24 free fermions in a floor plan of ten rectangles

· · · A B
· · C D ·
E F G H I
J · · · ·

The lettered columns are 1, 2, 3, 2 and 2 wide, and the rows, from the top, 2, 1, 1 and 3 high. Spinless fermions fill the lowest 24 levels λₙ of the continuum −∇² in their union, which has hard walls. Bound each level and the total energy. Which particle numbers close a shell?

Bounds, including those on the gaps between levels, are rounded outwards (lower ones down, upper ones up). Gaps and percentages come from the printed bounds.

With area 26, the Li–Yau bound on the sum is 2π×24²/26 ≥ 139.1. Cutting the region into rectangles, and freeing each side that isn't entirely wall, lowers every level. A rectangle's levels are π² times the sum of (half-waves/length)² along x and y:

piece | size | hard on | levels/π²
ADH | 2×4 | bottom, top | 0 + (1/4)² = 1/16; 0 + (1/2)² = 1/4; (1/2)² + (1/4)² = 5/16; (1/2)² + (1/2)² = 1/2; 0 + (3/4)² = 9/16; (1/2)² + (3/4)² = 13/16; 0 + 1 = 1; 1 + (1/4)² = 17/16; (1/2)² + 1 = 5/4; 1 + (1/2)² = 5/4; too high: 0 + (5/4)² = 25/16
B | 2×2 | right, bottom, top | (1/4)² + (1/2)² = 5/16; (3/4)² + (1/2)² = 13/16; (1/4)² + 1 = 17/16; too high: (3/4)² + 1 = 25/16
CG | 3×2 | bottom, top | 0 + (1/2)² = 1/4; (1/3)² + (1/2)² = 13/36; (2/3)² + (1/2)² = 25/36; 0 + 1 = 1; (1/3)² + 1 = 10/9; 1 + (1/2)² = 5/4; too high: (2/3)² + 1 = 13/9
E | 1×1 | left, top | (1/2)² + (1/2)² = 1/2; too high: (1/2)² + (3/2)² = 5/2
F | 2×1 | bottom, top | 0 + 1 = 1; (1/2)² + 1 = 5/4; too high: 1 + 1 = 2
I | 2×1 | right, bottom, top | (1/4)² + 1 = 17/16; too high: (3/4)² + 1 = 25/16
J | 1×3 | left, right, bottom | 1 + (1/6)² = 37/36; 1 + (1/2)² = 5/4; too high: 1 + (5/6)² = 61/36

Hard partitions raise every level:

piece | size | levels/π²
AB | 4×2 | (1/4)² + (1/2)² = 5/16; (1/2)² + (1/2)² = 1/2; (3/4)² + (1/2)² = 13/16; (1/4)² + 1 = 17/16; (1/2)² + 1 = 5/4; 1 + (1/2)² = 5/4; (3/4)² + 1 = 25/16; (5/4)² + (1/2)² = 29/16; 1 + 1 = 2; too high: (1/4)² + (3/2)² = 37/16
CDGH | 5×2 | (1/5)² + (1/2)² = 29/100; (2/5)² + (1/2)² = 41/100; (3/5)² + (1/2)² = 61/100; (4/5)² + (1/2)² = 89/100; (1/5)² + 1 = 26/25; (2/5)² + 1 = 29/25; 1 + (1/2)² = 5/4; (3/5)² + 1 = 34/25; (4/5)² + 1 = 41/25; (6/5)² + (1/2)² = 169/100; 1 + 1 = 2; too high: (7/5)² + (1/2)² = 221/100
EF | 3×1 | (1/3)² + 1 = 10/9; (2/3)² + 1 = 13/9; 1 + 1 = 2; too high: (4/3)² + 1 = 25/9
I | 2×1 | (1/2)² + 1 = 5/4; 1 + 1 = 2; too high: (3/2)² + 1 = 13/4
J | 1×3 | 1 + (1/3)² = 10/9; 1 + (2/3)² = 13/9; 1 + 1 = 2; too high: 1 + (4/3)² = 25/9

Crouzeix–Raviart levels μₙ on triangles of diameter at most h give 1/λₙ ≤ 1/μₙ + (0.1893h)² (Liu). This proves λ₂₉ ≥ 19.3, which lets the Lehmann–Goerisch method turn 28 piecewise polynomial Ritz functions into lower bounds. Level by level, there are four lower bounds and two upper ones:

n | ≥ cut | ≥ enclosing 10×7 box | ≥ Liu | ≥ Lehmann | ≤ Ritz | ≤ partitioned
1 | 0.61 | 0.30 | 2.11 | 2.13560 | 2.13562 | 2.87
2 | 2.46 | 0.59 | 2.86 | 2.88110 | 2.88111 | 3.09
3 | 2.46 | 0.90 | 3.57 | 3.59778 | 3.59780 | 4.05
4 | 3.08 | 1.08 | 4.53 | 4.56420 | 4.56421 | 4.94
5 | 3.08 | 1.20 | 5.50 | 5.54787 | 5.54790 | 6.03
6 | 3.56 | 1.69 | 6.97 | 7.04180 | 7.04184 | 8.02
7 | 4.93 | 1.78 | 7.62 | 7.71564 | 7.71569 | 8.79
8 | 4.93 | 1.91 | 7.99 | 8.08846 | 8.08851 | 10.27
9 | 5.55 | 2.20 | 9.01 | 9.18107 | 9.18117 | 10.49
10 | 6.85 | 2.38 | 9.64 | 9.76851 | 9.76858 | 10.97
11 | 8.01 | 2.66 | 10.31 | 10.46204 | 10.46215 | 10.97
12 | 8.01 | 2.70 | 10.54 | 10.66388 | 10.66392 | 11.45
13 | 9.86 | 3.27 | 10.83 | 10.96455 | 10.96459 | 12.34
14 | 9.86 | 3.32 | 11.13 | 11.26991 | 11.26999 | 12.34
15 | 9.86 | 3.39 | 11.49 | 11.62885 | 11.62892 | 12.34
16 | 10.14 | 3.61 | 11.85 | 11.99882 | 11.99887 | 12.34
17 | 10.48 | 3.75 | 12.14 | 12.30553 | 12.30562 | 13.43
18 | 10.48 | 4.11 | 12.65 | 12.82092 | 12.82102 | 14.26
19 | 10.48 | 4.28 | 13.36 | 13.56031 | 13.56052 | 14.26
20 | 10.96 | 4.35 | 13.66 | 13.87081 | 13.87095 | 15.43
21 | 12.33 | 4.80 | 14.31 | 14.53252 | 14.53279 | 16.19
22 | 12.33 | 5.03 | 15.31 | 15.55125 | 15.55185 | 16.68
23 | 12.33 | 5.13 | 15.63 | 15.87547 | 15.87644 | 17.89
24 | 12.33 | 5.36 | 16.88 | 17.16134 | 17.16316 | 19.74

Below, bracketing sums the cut and partitioned columns, and the finer Liu row and the last row sum theirs. The other rows are separate runs. Rows with a polynomial degree use Lehmann–Goerisch and Ritz, on meshes that are plain or graded towards the re-entrant corners. Liu's totals are compared with the last upper bound.

method | size | total ≥ | total ≤ | gap/upper | time
bracketing | 7 and 5 pieces | 184 | 270 | 32% | –
Liu, h = 0.56 | 642 edges | 202.7 | – | 17% | 0.1 s
Liu, h = 0.14 | 10776 edges | 239.8 | – | 1.4% | 2.4 s
degree 2 | 187 functions | no bound, as Ritz value 28 is 21.63 | 257.5 | – | 10 ms
degree 3 | 451 functions | 234.6 | 244.6 | 4.1% | 50 ms
degree 3, graded | 997 functions | 239.9 | 243.8 | 1.6% | 0.1 s
degree 5, graded | 4421 functions | 243.1882 | 243.1933 | 0.0021% | 0.4 s

With λ₂₅ ≥ 17.49251, the lower bounds' mean spacing is 0.640. The widest proved gaps follow five particles (at least 1.49, or 2.3 spacings), 23 particles (at least 1.28, or 2.0 spacings) and eight particles (at least 1.09, or 1.7 spacings). Even the narrowest, after eleven particles, is at least 0.20, so all 24 levels are simple.